Temple's inequality for the quantum dimer model on a graph of ten sites and 19 bonds

The bonds ⟨ij⟩ are 1–2, 1–3, 1–4, 2–4, 2–5, 3–4, 3–6, 3–7, 4–5, 4–7, 4–8, 5–8, 6–7, 6–9, 7–8, 7–9, 7–10, 8–10, 9–10. The states are the coverings of all sites by disjoint bonds. Each way of re-pairing two dimers has amplitude −t, and adds v to the energy of the covering that allows it. Enclose the lowest eigenvalue E₀ for
  (a) t = 2; v = −1
  (b) t = 1; v = −1
  (c) t = 1; v = −2

Bounds on energies and overlaps are rounded outwards (lower ones down, upper ones up). Percentages come from the rounded numbers as printed.

(a) No off-diagonal element is positive, so by Perron–Frobenius some ground state is nonnegative and has every symmetry. Up to the site permutations (1 5)(3 8)(6 10) and (1 6)(2 9)(4 7)(5 10), the amplitudes (with their weights) are ψ₁ on [1–2 3–4 5–8 6–7 9–10] (4), ψ₂ on [1–2 3–4 5–8 6–9 7–10] (4), ψ₃ on [1–2 3–6 4–5 7–9 8–10] (4), ψ₄ on [1–2 3–6 4–7 5–8 9–10] (2). The weight w counts the configurations that share an amplitude. H is symmetric for the squared norm Σ wψ², and ⟨H⟩ = Σ wψ(Hψ)/Σ wψ². On the amplitudes, H acts as
  (Hψ)₁ = −3ψ₁ − 2ψ₂ − 2ψ₃ − 2ψ₄
  (Hψ)₂ = −2ψ₁ − 2ψ₂ − 2ψ₃
  (Hψ)₃ = −2ψ₁ − 2ψ₂ − 5ψ₃
  (Hψ)₄ = −4ψ₁ − 2ψ₄

Delete row and column 3. What is left maps (2, 1, 2) to (−12, −6, −12), so none of its levels is below the smallest entry-by-entry ratio of the second vector to the first (Barta). By interlacing, the second level of these equations is at least β = −6. Then ⟨(H − E₀)(H − β)⟩ ≥ 0 gives E₀ ≥ ⟨H⟩ − σ²/(β − ⟨H⟩), for a state of variance σ² with ⟨H⟩ < β (Temple), while E₀ ≤ ⟨H⟩.

ψ = (3, 2, 3, 2) has Hψ = (−23, −16, −25, −16), and
  ⟨ψ|ψ⟩ = 36 + 16 + 36 + 8 = 96
  ⟨ψ|Hψ⟩ = −276 − 128 − 300 − 64 = −768
  ⟨Hψ|Hψ⟩ = 2116 + 1024 + 2500 + 512 = 6152
So ⟨H⟩ = −768/96 = −8 and σ² = 6152/96 − (768/96)² ≈ 0.0833. In terms of the three sums, Temple's bound is (β⟨ψ|Hψ⟩ − ⟨Hψ|Hψ⟩)/(β⟨ψ|ψ⟩ − ⟨ψ|Hψ⟩), so E₀ ≥ [−6·(−768) − 6152]/[−6·96 + 768] = −193/24 ≥ −8.0417.

ψ = (14, 10, 16, 9) has Hψ = (−112, −80, −128, −74), and
  ⟨ψ|ψ⟩ = 784 + 400 + 1024 + 162 = 2370
  ⟨ψ|Hψ⟩ = −6272 − 3200 − 8192 − 1332 = −18996
  ⟨Hψ|Hψ⟩ = 50176 + 25600 + 65536 + 10952 = 152264
So ⟨H⟩ = −18996/2370 = −3166/395 ≤ −8.0151 and σ² = 152264/2370 − (18996/2370)² ≈ 0.0031. Then E₀ ≥ [−6·(−18996) − 152264]/[−6·2370 + 18996] = −4786/597 ≥ −8.0168. This state's squared overlap with the ground state is at least (β − ⟨H⟩)/(β − E₀) (Eckart), and so by the lower bound at least 0.999.

Hence −8.0168 ≤ E₀ ≤ −8.0151, a gap of 0.034% of the trial energy's depth below the best unsymmetrized configuration (at −3). Numerically (uncertified) E₀ ≈ −8.01575, so the lower bound has 62% of the slack.

(b) Now
  (Hψ)₁ = −3ψ₁ − ψ₂ − ψ₃ − ψ₄
  (Hψ)₂ = −ψ₁ − 2ψ₂ − ψ₃
  (Hψ)₃ = −ψ₁ − ψ₂ − 4ψ₃
  (Hψ)₄ = −2ψ₁ − 2ψ₄

Delete row and column 3. What is left maps (2, 1, 2) to (−9, −4, −8), so β = −9/2.

ψ = (3, 2, 4, 2) has Hψ = (−17, −11, −21, −10), and
  ⟨ψ|ψ⟩ = 36 + 16 + 64 + 8 = 124
  ⟨ψ|Hψ⟩ = −204 − 88 − 336 − 40 = −668
  ⟨Hψ|Hψ⟩ = 1156 + 484 + 1764 + 200 = 3604
So ⟨H⟩ = −668/124 = −167/31 ≤ −5.3870 and σ² = 3604/124 − (668/124)² ≈ 0.0437. Then E₀ ≥ [−(9/2)·(−668) − 3604]/[−(9/2)·124 + 668] = −299/55 ≥ −5.4364.

ψ = (14, 9, 16, 8) has Hψ = (−75, −48, −87, −44), and
  ⟨ψ|ψ⟩ = 784 + 324 + 1024 + 128 = 2260
  ⟨ψ|Hψ⟩ = −4200 − 1728 − 5568 − 704 = −12200
  ⟨Hψ|Hψ⟩ = 22500 + 9216 + 30276 + 3872 = 65864
So ⟨H⟩ = −12200/2260 = −610/113 ≤ −5.3982 and σ² = 65864/2260 − (12200/2260)² ≈ 0.0025. Then E₀ ≥ [−(9/2)·(−12200) − 65864]/[−(9/2)·2260 + 12200] = −5482/1015 ≥ −5.4010. This state's squared overlap with the ground state is at least 0.996.

Hence −5.4010 ≤ E₀ ≤ −5.3982, a gap of 0.12% of the trial energy's depth below the best unsymmetrized configuration (at −3). Numerically E₀ ≈ −5.39890, so the lower bound has 75% of the slack.

(c) Now
  (Hψ)₁ = −6ψ₁ − ψ₂ − ψ₃ − ψ₄
  (Hψ)₂ = −ψ₁ − 4ψ₂ − ψ₃
  (Hψ)₃ = −ψ₁ − ψ₂ − 7ψ₃
  (Hψ)₄ = −2ψ₁ − 4ψ₄

Delete row and column 3. What is left maps (3, 1, 2) to (−21, −7, −14), so β = −7.

ψ = (2, 1, 2, 1) has Hψ = (−16, −8, −17, −8), and
  ⟨ψ|ψ⟩ = 16 + 4 + 16 + 2 = 38
  ⟨ψ|Hψ⟩ = −128 − 32 − 136 − 16 = −312
  ⟨Hψ|Hψ⟩ = 1024 + 256 + 1156 + 128 = 2564
So ⟨H⟩ = −312/38 = −156/19 ≤ −8.2105 and σ² = 2564/38 − (312/38)² ≈ 0.0609. Then E₀ ≥ [−7·(−312) − 2564]/[−7·38 + 312] = −190/23 ≥ −8.2609.

ψ = (13, 7, 16, 6) has Hψ = (−107, −57, −132, −50), and
  ⟨ψ|ψ⟩ = 676 + 196 + 1024 + 72 = 1968
  ⟨ψ|Hψ⟩ = −5564 − 1596 − 8448 − 600 = −16208
  ⟨Hψ|Hψ⟩ = 45796 + 12996 + 69696 + 5000 = 133488
So ⟨H⟩ = −16208/1968 = −1013/123 ≤ −8.2357 and σ² = 133488/1968 − (16208/1968)² ≈ 0.0013. Then E₀ ≥ [−7·(−16208) − 133488]/[−7·1968 + 16208] = −313/38 ≥ −8.2369. This state's squared overlap with the ground state is at least 0.999.

Hence −8.2369 ≤ E₀ ≤ −8.2357, a gap of 0.054% of the trial energy's depth below the best unsymmetrized configuration (at −6). Numerically E₀ ≈ −8.23607, so the lower bound has 69% of the slack.